From D towards DQG, one inequality at a time: quartet VC, (3e, 8o)

The bond length is set to 1.64 Å. H is the Coulomb Hamiltonian of 3 electrons in the 8 natural orbitals of a ⁴A₂ CASSCF/def2-SVP solution, with 13 inner orbitals (7 a₁, 3 b₁, 3 b₂) kept full. This finite model is defined by its integrals in double precision, and its lower bounds say nothing about the continuum.

Orbitals (C2v labels; main atomic weights; outer means beyond the valence shells):
1 (a₁): σ; V 4s 68%, C 2p 18%
2 (a₂): V 3dδ
3 (a₁): σ; V 3d 74%, C 2p 13%
4 (a₁): σ*; C 2p 44%, V 4s 13%, non-valence 28%
5 (a₂): outer V dδ
6 (a₁): outer V sσ
7 (b₁), 8 (b₂): outer V p

The determinant Φ with occupations |11100000⟩ and unpaired spins up lies at −980.3159 hartree. E is H's lowest quartet eigenvalue, in millihartree (mEh) from there, and −E will be called the correlation energy. Starting from the D lower bound, how much does each short violated inequality of type Q or G buy?

Energy bounds are rounded outwards (lower ones down, upper ones up). The gaps and percentages that follow come from the printed numbers.

⟨H⟩ is linear in the one- and two-electron density matrices (the moments), so its minimum under conditions that every state obeys is a lower bound, here certified in interval arithmetic. The minimizing moments are called the optimum. With annihilators a, occupations n = a†a and their total N, ⟨B†B⟩ ≥ 0 for any linear combination B of monomials aa (D), a†a† (Q) or a†a (G). With S_z = S = 3/2, the sum rules are ⟨X(N↑ − 3)⟩ = ⟨XN↓⟩ = ⟨XS₊⟩ = 0 for X = 1 or a†a.

Full CI (16 ⁴A₂ functions) gives a state Ψ with the leading weights |11100000⟩ 0.9957, |10011000⟩ 0.0026, |01010100⟩ 0.0012, |00100011⟩ 0.0003 and occupations 0.998, 0.997, 0.996, 0.004, 0.003, 0.001, 0.000, 0.000. Ψ proves E ≤ −5.7852 and is numerically exact, so a lower bound's gap to that is its own slack. D gives E ≥ −87.1, a gap of 1406% of the correlation energy, and DQG gives E ≥ −5.7967 (0.20%, in 1.3 s). Each step below finds a few monomials that expose a violation in the last optimum, imposes the condition on all their combinations (a small block of its matrix), and minimizes again. Progress is given as a share of the way from D to DQG. Moments are uncertified, and those of the D optimum include the occupations 0.723, 1.484, 0.723, 0.052, 0.016, 0.001, 0.000, 0.000.

Step 1. The optimum violates G on orbitals 1 [σ], 2 [V 3dδ] and 3 [σ]. Take B₁ = a†₁↑a₂↑ and B₂ = a†₃↑a₂↑.
rounded mean of | Ψ | D
B₁†B₁ = (1−n₁↑)n₂↑ = n₂↑ − n₁↑n₂↑ | 0.001 | 0.045
B₂†B₂ = n₂↑(1−n₃↑) = n₂↑ − n₂↑n₃↑ | 0.001 | 0.042
B₁†B₂ = −n₂↑a†₃↑a₁↑ | 0.000 | −1.440
In the last column the cross term's size exceeds the Cauchy–Schwarz limit √(0.045×0.042) = 0.043. For B = B₁ + B₂, ⟨B†B⟩ = 0.045 + 0.042 − 2×1.440 = −2.793, against 0.002 in Ψ. Then E ≥ −57.1, up by 30.0, and 37% of the way.

Step 2. The optimum violates G on orbitals 2 [V 3dδ] and 3 [σ]. For B = a†₂↑a₃↑, B†B = (1−n₂↑)n₃↑ = n₃↑ − n₂↑n₃↑ has the rounded mean 0.000 in Ψ, but −0.717 in that optimum. Then E ≥ −48.8, up by 8.3, and 47% of the way.

Step 3. The optimum violates G on orbitals 2 [V 3dδ], 3 [σ] and 4 [σ*]. Take B₁ = a†₂↑a₄↑ and B₂ = a†₂↑a₃↑.
rounded mean of | Ψ | after step 2
B₁†B₁ = (1−n₂↑)n₄↑ = n₄↑ − n₂↑n₄↑ | 0.003 | 0.003
B₂†B₂ = (1−n₂↑)n₃↑ = n₃↑ − n₂↑n₃↑ | 0.000 | 0.000
B₁†B₂ = (1 − n₂↑)a†₄↑a₃↑ | 0.000 | 0.213
In the last column B₂ has a mean square of about zero, which by Cauchy–Schwarz leaves no room for such a cross term. For B = B₁ − B₂, ⟨B†B⟩ = 0.003 + 0.000 − 2×0.213 = −0.423, against 0.003 in Ψ. Then E ≥ −34.7, up by 14.1, and 64% of the way.

Step 4. The optimum violates G on orbitals 1, 3 [σ]. For B = a†₁↑a₃↑, B†B = (1−n₁↑)n₃↑ = n₃↑ − n₁↑n₃↑ has the rounded mean 0.000 in Ψ, but −0.914 in that optimum. Then E ≥ −25.4, up by 9.3, and 76% of the way.

Step 5. The optimum violates G on orbitals 1, 3 [σ] and 4 [σ*]. Take B₁ = a†₃↑a₄↑ and B₂ = a†₃↑a₁↑.
rounded mean of | Ψ | after step 4
B₁†B₁ = (1−n₃↑)n₄↑ = n₄↑ − n₃↑n₄↑ | 0.004 | −0.006
B₂†B₂ = n₁↑(1−n₃↑) = n₁↑ − n₁↑n₃↑ | 0.003 | −0.012
B₁†B₂ = (1 − n₃↑)a†₄↑a₁↑ | 0.000 | −0.105
The last column's −0.012 for B₂ is already impossible, and the cross term makes it worse. For B = B₁ + B₂, ⟨B†B⟩ = −0.006 − 0.012 − 2×0.105 = −0.228, against 0.007 in Ψ. Then E ≥ −23.4, up by 2.0, and 78% of the way.

Step 6. The optimum violates Q on orbitals 2 [V 3dδ], 3 [σ] and 5 [outer V dδ]. Take B₁ = a†₃↑a†₅↑ and B₂ = a†₂↑a†₃↑.
rounded mean of | Ψ | after step 5
B₁†B₁ = (1−n₃↑)(1−n₅↑) = 1 − n₃↑ − n₅↑ + n₃↑n₅↑ | 0.001 | 0.008
B₂†B₂ = (1−n₂↑)(1−n₃↑) = 1 − n₂↑ − n₃↑ + n₂↑n₃↑ | 0.003 | 0.001
B₁†B₂ = (1 − n₃↑)a†₂↑a₅↑ | 0.000 | −0.098
In the last column the cross term's size exceeds the Cauchy–Schwarz limit √(0.008×0.001) = 0.003. For B = B₁ + B₂, ⟨B†B⟩ = 0.008 + 0.001 − 2×0.098 = −0.187, against 0.004 in Ψ. Then E ≥ −15.6, up by 7.8, and 88% of the way.

Step 7. The optimum violates G on orbitals 1 [σ], 2 [V 3dδ] and 6 [outer V sσ]. Take B₁ = a†₂↑a₆↑ and B₂ = a†₂↑a₁↑.
rounded mean of | Ψ | after step 6
B₁†B₁ = (1−n₂↑)n₆↑ = n₆↑ − n₂↑n₆↑ | 0.000 | 0.000
B₂†B₂ = n₁↑(1−n₂↑) = n₁↑ − n₁↑n₂↑ | 0.003 | −0.002
B₁†B₂ = (1 − n₂↑)a†₆↑a₁↑ | 0.000 | −0.077
The last column's −0.002 for B₂ is already impossible, and the cross term makes it worse. For B = B₁ + B₂, ⟨B†B⟩ = 0.000 − 0.002 − 2×0.077 = −0.156, against 0.003 in Ψ. Then E ≥ −14.5, up by 1.1, and 89% of the way.

Step 8. The optimum violates G on orbitals 1, 3 [σ] and 6 [outer V sσ]. Take B₁ = a†₁↑a₆↑ and B₂ = a†₁↑a₃↑.
rounded mean of | Ψ | after step 7
B₁†B₁ = (1−n₁↑)n₆↑ = n₆↑ − n₁↑n₆↑ | 0.001 | 0.010
B₂†B₂ = (1−n₁↑)n₃↑ = n₃↑ − n₁↑n₃↑ | 0.000 | 0.000
B₁†B₂ = (1 − n₁↑)a†₆↑a₃↑ | 0.000 | −0.043
In the last column B₂ has a mean square of about zero, which by Cauchy–Schwarz leaves no room for such a cross term. For B = B₁ + B₂, ⟨B†B⟩ = 0.010 + 0.000 − 2×0.043 = −0.076, against 0.001 in Ψ. Then E ≥ −14.0, up by 0.5, and 90% of the way.

Step 9. The optimum violates G on orbitals 1 [σ], 2 [V 3dδ], 3 [σ] and 5 [outer V dδ]. Take B₁ = a†₂↑a₅↑ and B₂ = a†₁↑a₃↑.
rounded mean of | Ψ | after step 8
B₁†B₁ = (1−n₂↑)n₅↑ = n₅↑ − n₂↑n₅↑ | 0.003 | 0.008
B₂†B₂ = (1−n₁↑)n₃↑ = n₃↑ − n₁↑n₃↑ | 0.000 | 0.000
B₁†B₂ = a†₅↑a₂↑a†₁↑a₃↑ = −a†₁↑a†₅↑a₃↑a₂↑ | 0.000 | 0.018
In the last column B₂ has a mean square of about zero, which by Cauchy–Schwarz leaves no room for such a cross term. For B = B₁ − B₂, ⟨B†B⟩ = 0.008 + 0.000 − 2×0.018 = −0.028, against 0.003 in Ψ. Then E ≥ −13.9, up by 0.1, and 90% of the way.

Step 10. The optimum violates G on orbitals 1 [σ], 2 [V 3dδ], 3 [σ] and 5 [outer V dδ]. Take B₁ = a†₃↑a₅↑ and B₂ = a†₂↑a₁↑.
rounded mean of | Ψ | after step 9
B₁†B₁ = (1−n₃↑)n₅↑ = n₅↑ − n₃↑n₅↑ | 0.003 | 0.008
B₂†B₂ = n₁↑(1−n₂↑) = n₁↑ − n₁↑n₂↑ | 0.003 | 0.000
B₁†B₂ = a†₅↑a₃↑a†₂↑a₁↑ = a†₂↑a†₅↑a₃↑a₁↑ | 0.000 | −0.014
In the last column B₂ has a mean square of about zero, which by Cauchy–Schwarz leaves no room for such a cross term. For B = B₁ + B₂, ⟨B†B⟩ = 0.008 + 0.000 − 2×0.014 = −0.020, against 0.006 in Ψ. Then E ≥ −13.8, up by 0.1, and 90% of the way.

Some later steps, taken in the same way:
step | type | the block's lowest eigenvalue | E ≥ | of the way | gap over −E
15 | G | −0.0025 | −9.5 | 95% | 64%
20 | G | −0.0040 | −8.2 | 97% | 42%
30 | G | −0.00067 | −6.9 | 99% | 19%
40 | G | −0.00032 | −6.5 | 99.1% | 12%

At step 10, withdrawing the block of step 1, 2, 3, 4, 5, 6, 7, 8, 9 or 10 would cost 18.9, under 0.1, 31.0, under 0.1, 1.7, 8.2, 1.1, 0.4, 0.2 or 0.1 mEh. After step 40, the whole matrices still have an eigenvalue of −0.0014 in Q and −0.0039 in G.